Sums of squares for a spin-½ chain with XIZ, ZIX, XZ, ZX and X terms

Each site n ∈ ℤ has a spin ½, with Pauli matrices Xₙ, Yₙ, Zₙ, and

H = Σₙ [−XₙZₙ₊₂ − ZₙXₙ₊₂ + 2 (XₙZₙ₊₁ + ZₙXₙ₊₁) − 0.5 Xₙ].

Bound the ground-state energy per site, e, by writing H as a constant plus squares.

Bounds are rounded outwards (lower ones down, upper ones up), but values after ≈ are rounded to the nearest. Gaps come from the printed numbers.

Term by term, e ≥ −6.5. Anticommuting terms do better, with a term shared among its translates where that helps: (−Z₁X₃ + X₁Z₂ + X₂Z₃)² = 3 and (−X₁Z₃ + Z₁X₂ + Z₂X₃)² = 3, which leaves −0.5X₁, so e ≥ −0.5 − √3 − √3 ≥ −3.965.

A square A†A has a nonnegative mean, and a Pauli string's lies in [−1, 1]. Write ≃ for equality once summed over translates.
A = 7 − 2iY₁ − X₂ + 2iY₂ + 2X₁Z₂ + 2Z₁X₂ + 4Z₂X₃ − 4X₁Z₃ has A†A = 98 − 4Z₁ − 14X₂ + 4Z₂ + 28X₁Z₂ + 28Z₁X₂ + 16X₂X₃ + 56Z₂X₃ − 16Z₂Z₃ + 16X₁X₃ − 56X₁Z₃ − 16Z₁Z₃ + 8X₁X₂Z₃ ≃ 98 − 14X₁ + 16X₁X₂ + 28X₁Z₂ + 84Z₁X₂ − 16Z₁Z₂ + 16X₁X₃ − 56X₁Z₃ − 16Z₁Z₃ + 8X₁X₂Z₃.
B = 7 − X₁ + 2iY₁ − 2iY₂ + 2X₁Z₂ + 2Z₁X₂ + 4X₂Z₃ − 4Z₁X₃ has B†B = 98 − 14X₁ + 4Z₁ − 4Z₂ + 28X₁Z₂ + 28Z₁X₂ − 16X₂X₃ + 56X₂Z₃ + 16Z₂Z₃ − 16X₁X₃ − 56Z₁X₃ + 16Z₁Z₃ − 8X₁X₂Z₃ ≃ 98 − 14X₁ − 16X₁X₂ + 84X₁Z₂ + 28Z₁X₂ + 16Z₁Z₂ − 16X₁X₃ − 56Z₁X₃ + 16Z₁Z₃ − 8X₁X₂Z₃.
The summand of H is then ≃ (1/56) A†A + (1/56) B†B − 7/2, so e ≥ −7/2 ≈ −3.5000.

Matrix-product states of bond dimension χ give e ≤ −3.245 (χ = 2) and −3.256 (χ = 4 to 32). From its unrounded means, the best has ⟨A†A⟩ = 6.83 and ⟨B†B⟩ = 6.8. With their weights these contribute 0.122 + 0.121 = 0.243, which up to rounding is its excess over −7/2. The best product state found has −3.016, which puts the correlation energy at about 0.240. Gaps to −3.256 below are fractions of that.

A semidefinite program finds the best squares built from all strings, of limited length, in a window of sites, with leftover terms of H bounded by their size:

most factors | most sites spanned | window | strings | e ≥ | gap | time
1 | 1 | 4 | 13 | −4.515 | 525% | 0.02 s
1 | 1 | 12 | 37 | −4.515 | 525% | 0.03 s
2 | 2 | 4 | 40 | −3.494 | 99% | 0.04 s
2 | 2 | 10 | 112 | −3.407 | 63% | 0.4 s
2 | 3 | 6 | 100 | −3.332 | 32% | 0.3 s
3 | 3 | 4 | 112 | −3.481 | 94% | 0.2 s
3 | 3 | 6 | 208 | −3.303 | 20% | 2 s
2 | 3 | 10 | 184 | −3.315 | 25% | 3 s

So −3.303 ≤ e ≤ −3.256. The lower bound comes from the row (3, 3, 6), by a separate certificate that is not printed. The row (2, 3, 6) falls from −3.332 to −3.351 when the squares may not use Zₙ anywhere, −3.351 without Xₙ, −3.336 without YₙXₙ₊₁, −3.336 without XₙYₙ₊₁, −3.336 without YₙZₙ₊₁, −3.336 without the identity, −3.335 without ZₙXₙ₊₁ and −3.335 without XₙZₙ₊₁. Other strings, which it uses no more than these, were not tested.

uncertified mean | best row's optimum | trial state
XₙZₙ₊₂ | 0.462 | 0.469
ZₙXₙ₊₂ | 0.462 | 0.469
XₙZₙ₊₁ | −0.585 | −0.572
ZₙXₙ₊₁ | −0.585 | −0.572
Xₙ | 0.072 | 0.063
XₙXₙ₊₁ | −0.338 | −0.367
ZₙZₙ₊₁ | −0.343 | −0.372
XₙXₙ₊₂ | 0.409 | 0.428
ZₙZₙ₊₂ | 0.415 | 0.433